Bottom of the lowest band, from local energies, in a body-centred orthorhombic lattice with space group Immm

A particle in the infinite continuum has H = −∇² + V, where

V = −4 C₁ + 2.5 C₂
C₁ = cos x cos y
C₂ = cos x cos z

The coordinates are the phases bᵢ·r of the conventional cell's reciprocal basis, so ∇² = ∂x² + 1.5∂y² + 2∂z², with energies in units of ħ²b₁²/2m. Reciprocal vectors G = (h, j, l) have integer entries with h + j + l even, and |G|² = h² + 1.5j² + 2l². Bound the least energy E₀, which is measured from V's mean.

Bounds are rounded outwards (lower ones down, upper ones up). Percentages come from the printed numbers.

Term by term, V ≥ v = −(4×1 + 2.5×1) = −6.5. To improve on E₀ ≥ −6.5, write H = (∇ + ∇S)†·(∇ + ∇S) + ε, with S real and periodic. Here ε = V + ∇²S − |∇S|² is the local energy of exp(−S). The first term is nonnegative and annihilates exp(−S), so min ε ≤ E₀ ≤ max ε (Barta).

Build S from C₁ and C₂. Each symmetrized wave C below has −∇²C = tC, so its coefficient in ∇Cᵢ·∇Cⱼ is that in CᵢCⱼ times (tᵢ + tⱼ − t)/2.

wave | t | size at most
C₁ | 2.5 | 1
C₂ | 3 | 1
C₃ = cos y cos z | 3.5 | 1
C₄ = cos 2x | 4 | 1
C₅ = cos 2y | 6 | 1
C₆ = cos 2x cos y cos z | 7.5 | 1
C₇ = cos 2z | 8 | 1
C₈ = cos 2x cos 2y | 10 | 1
C₉ = cos 2x cos 2z | 12 | 1

C₁² = 1/4 + (1/4) C₄ + (1/4) C₅ + (1/4) C₈, so |∇C₁|² = 5/8 + (1/8) C₄ − (1/8) C₅ − (5/8) C₈
C₁C₂ = (1/2) C₃ + (1/2) C₆, so ∇C₁·∇C₂ = (1/2) C₃ − (1/2) C₆
C₂² = 1/4 + (1/4) C₄ + (1/4) C₇ + (1/4) C₉, so |∇C₂|² = 3/4 + (1/4) C₄ − (1/4) C₇ − (3/4) C₉

For S = s₁C₁ + s₂C₂, ε has mean −0.625 s₁² − 0.75 s₂², and its terms include C₁ times −4 − 2.5 s₁ and C₂ times 2.5 − 3 s₂.

The coefficients −1.6 and 5/6 would make ∇²S cancel V. Tuned for a term-by-term estimate, S = −0.5 C₁ + 0.5 C₂ gives
ε = −0.34375 − 2.75 C₁ + C₂ + 0.25 C₃ − 0.09375 C₄ + 0.03125 C₅ − 0.25 C₆ + 0.0625 C₇ + 0.15625 C₈ + 0.1875 C₉.
The waves add up to at most 4.782 in size, so E₀ ≥ −5.13.

Tuned for the true minimum, S = −0.81 C₁ + 0.62 C₂ gives
ε = −0.6983625 − 1.975 C₁ + 0.64 C₂ + 0.5022 C₃ − 0.1781125 C₄ + 0.0820125 C₅ − 0.5022 C₆ + 0.0961 C₇ + 0.4100625 C₈ + 0.2883 C₉.
At (0, 0, π/2), ε ≈ −2.74, and subdivision proves −2.89 ≤ ε ≤ 2.7 everywhere.

Since min ε is concave in S, it can be maximized numerically, and then proved by subdivision. The listed waves join S in order of their terms' sizes in the last ε above. The shortfall is measured from the upper end of −2.0479 ≤ E₀ ≤ −2.0478, which Ritz's method and a Schur complement give in 781 fully symmetric functions (the ground state is positive, so it has that symmetry).

waves in S | rounded coefficients of C₁, C₂ | E₀ ≥ | relative shortfall | time
C₁ and C₂ | −0.81, 0.63 | −2.89 | 41% | 46 ms
+ C₃, C₆ | −1.0, 0.68 | −2.73 | 33% | 0.2 s
+ C₄, C₈, C₉ | −1.2, 0.73 | −2.33 | 14% | 0.6 s
+ C₅, C₇ | −1.2, 0.73 | −2.29 | 12% | 1.6 s
+ 9 more from the previous row's ε | −1.3, 0.79 | −2.139 | 4.5% | 0.6 s
+ 18 more from the previous row's ε | −1.4, 0.82 | −2.087 | 1.9% | 1.1 s

The dual of the first row minimizes the energy over densities subject only to the uncertainty relation ⟨−∇²⟩ ≥ (25/16) ⟨C₁⟩²/⟨5/8 + (1/8) C₄ − (1/8) C₅ − (5/8) C₈⟩ and those for other mixtures of C₁ and C₂. These means are uncertified:

mean of | relaxed density | ground state
C₁ | 0.66 | 0.61
C₂ | −0.61 | −0.50
−∇² | 1.2 | 1.6

Second-order perturbation theory gives −4²×(1/4)/2.5 − 2.5²×(1/4)/3 ≈ −2.121, which is provably too low, by about 3.6% of |E₀|.